Intermediate Hamiltonians for a double Gaussian well

In the continuum in three dimensions, H = −∇² + V(r) (ħ = 1, mass ½), with V(r) = −15e^(−r²) + 20e^(−4r²). Bound the lowest level E with ℓ = 0 and with ℓ = 1, by splitting off a solvable Coulomb Hamiltonian H₀ and projecting the rest on N functions. Errors, in brackets, are relative to the binding energy.

Bounds are rounded outwards (lower ones down, upper ones up), and the Sturmians' κ and Z in the safe direction. Errors come from the printed numbers.

Write H = H₀ + W with W > 0. By Cauchy–Schwarz, W ≥ Σ|i⟩(B⁻¹)ᵢⱼ⟨j| for any N functions, where Bᵢⱼ = ⟨i|1/W|j⟩. Bazley takes H₀'s lowest eigenstates, so the levels are bounded below by those of an N×N matrix, but capped at the first level of H₀ that is left out. Ritz's upper bound uses ⟨i|W|j⟩ in place of B⁻¹. Integrals and eigenvalues are enclosed in interval arithmetic, and errors are measured from the middle of a validated node count's interval. The tables give that matrix's lowest eigenvalue, the cap, and the resulting bounds.

For ℓ = 0, −2.1508 < E < −2.1507. The base potential −5.7/r leaves W = 5.7/r − 15e^(−r²) + 20e^(−4r²). H₀'s levels begin −8.1225, −2.030625 and −0.9025, and its first two reduced radial functions are r e^(−57r/20) and (1 − 57r/40)r e^(−57r/40). In the first, ⟨1/W⟩ ≈ 0.407539, whose inverse 2.45375 replaces ⟨W⟩ ≈ 13.7394. For N = 2, with normalized functions, B ≈ [[0.4075387, −0.1555767], [−0.1555767, 0.4961760]] and B⁻¹ ≈ [[2.78740, 0.873993], [0.873993, 2.28946]].
N | matrix's lowest | cap | lower | Ritz
1 | −5.669 | −2.030625 | −5.67 (164%) | 5.62 (361%)
2 | −5.468 | −0.9025 | −5.47 (154%) | −0.96 (55%)
3 | −5.404 | −3249/6400 | −5.41 (152%) | −1.06 (51%)
4 | −5.375 | −0.3249 | −5.38 (150%) | −1.10 (49%)
6 | −5.352 | −0.165765 | −5.36 (149%) | −1.14 (47%)

The deeper base −20/r, tuned for N = 6, has the levels −100, −25 and −100/9. In its lowest state, ⟨1/W⟩ ≈ 0.00740578, whose inverse 135.030 replaces ⟨W⟩ ≈ 203.339. For N = 2, with normalized functions, B ≈ [[0.00740578, −0.00310913], [−0.00310913, 0.0368272]] and B⁻¹ ≈ [[139.991, 11.8188], [11.8188, 28.1516]].
N | matrix's lowest | cap | lower | Ritz
1 | 35.03 | −25 | −25.0 (1060%) | 104 (4940%)
2 | −0.314 | −100/9 | −11.12 (417%) | 2.51 (217%)
3 | −2.1907 | −6.25 | −6.25 (191%) | −2.078 (3.4%)
4 | −2.1908 | −4 | −4.00 (86%) | −2.081 (3.2%)
6 | −2.1922 | −100/49 | −2.193 (2.0%) | −2.099 (2.4%)
The cap sets the lower bound on E at N = 1, 2, 3 and 4.

Bound Coulomb states are not complete, but the Sturmians Sₙ, which are r e^(−κr) times Laguerre polynomials orthonormal in the weight 1/r, are. With a base −Z/r, they make H₀ + κ² diagonal, with entries 2κ(n + 1) − Z for n = 0, 1, …. Projecting W on Sₙ/r then proves E ≥ −κ² if that diagonal plus B⁻¹ is positive, and no omitted entry is negative. Any Z ≥ 5.4 keeps W positive, and Z is taken about as large as the omitted entries allow. The Ritz column uses its own κ, at which −κ² is its result. For N = 1, κ = 1.67 and Z = 6.65 give the entries −3.31 and 0.03, and B⁻¹ ≈ 3.32127 lifts the first to 0.011. For N = 2, κ = 1.525 and Z = 9.1 give the entries −6.05, −3 and 0.05. Then B ≈ [[0.1621639, −0.02481483], [−0.02481483, 0.1352650]], and the sum [[0.294713, 1.16396], [1.16396, 4.60643]] has determinant 0.0028.
N | κ | Z | lower | Sturmian Ritz | time
1 | 1.67 | 6.65 | −2.79 (30%) | −1.51 (30%) | 0.2 s
2 | 1.525 | 9.1 | −2.33 (8.3%) | −1.56 (27%) | 0.5 s
3 | 1.494 | 11.9 | −2.233 (3.8%) | −1.98 (7.9%) | 0.9 s
4 | 1.481 | 14.8 | −2.194 (2.0%) | −2.073 (3.6%) | 1.2 s
6 | 1.4702 | 20 | −2.162 (0.52%) | −2.096 (2.5%) | 2.0 s
From below, six Sturmians beat the best result with six bound states.

For ℓ = 1, −0.02858 < E < −0.02857. With the base −5.7/r, H₀'s levels begin −2.030625, −0.9025 and −3249/6400, and its first two reduced radial functions are r²e^(−57r/40) and (1 − 19r/40)r²e^(−19r/20). In the first, ⟨1/W⟩ ≈ 0.666029, whose inverse 1.50144 replaces ⟨W⟩ ≈ 2.11921. For N = 2, with normalized functions, B ≈ [[0.666029, 0.0597502], [0.0597502, 0.851961]] and B⁻¹ ≈ [[1.51094, −0.105966], [−0.105966, 1.18119]].
N | matrix's lowest | cap | lower | Ritz
1 | −0.5292 | −0.9025 | −0.903 (3060%) | 0.089 (411%)
2 | −0.5335 | −3249/6400 | −0.534 (1770%) | 0.0637 (323%)
3 | −0.5334 | −0.3249 | −0.534 (1770%) | 0.0420 (247%)
4 | −0.5328 | −0.225625 | −0.533 (1770%) | 0.0351 (223%)
6 | −0.5319 | −0.126914 | −0.532 (1760%) | 0.0124 (143%)
The cap sets the lower bound on E at N = 1.

The deeper base −8.4/r, tuned for N = 6, has the levels −4.41, −1.96 and −1.1025. In its lowest state, ⟨1/W⟩ ≈ 0.2398973, whose inverse 4.16845 replaces ⟨W⟩ ≈ 5.33956. For N = 2, with normalized functions, B ≈ [[0.239897, −0.0238997], [−0.0238997, 0.367957]] and B⁻¹ ≈ [[4.19560, 0.272515], [0.272515, 2.73541]].
N | matrix's lowest | cap | lower | Ritz
1 | −0.2415 | −1.96 | −1.96 (6760%) | 0.930 (3350%)
2 | −0.2845 | −1.1025 | −1.11 (3780%) | 0.168 (688%)
3 | −0.2846 | −0.7056 | −0.706 (2370%) | 0.139 (586%)
4 | −0.2846 | −0.49 | −0.490 (1610%) | 0.077 (369%)
6 | −0.2846 | −0.275625 | −0.285 (897%) | 0.0264 (192%)
The cap sets the lower bound on E at N = 1, 2, 3 and 4.

With Sturmians, the entries are 2κ(n + 2) − Z. For N = 1, κ = 0.95 and Z = 5.7 give the entries −1.9 and 0, and B⁻¹ ≈ 2.30079 lifts the first to 0.40. For N = 2, κ = 0.74 and Z = 5.86 give the entries −2.9, −1.42 and 0.06. Then B ≈ [[0.287918, 0.142090], [0.142090, 0.348034]], and the sum [[1.44957, −1.77578], [−1.77578, 2.17827]] has determinant 0.0042.
N | κ | Z | lower | Sturmian Ritz | time
1 | 0.95 | 5.7 | −0.903 (3060%) | none found | 0.1 s
2 | 0.74 | 5.86 | −0.548 (1820%) | none found | 0.4 s
3 | 0.628 | 6.24 | −0.395 (1280%) | none found | 0.6 s
4 | 0.555 | 6.62 | −0.309 (981%) | none found | 0.9 s
6 | 0.47 | 7.3 | −0.221 (673%) | none found | 1.4 s
From below, six Sturmians beat the best result with six bound states.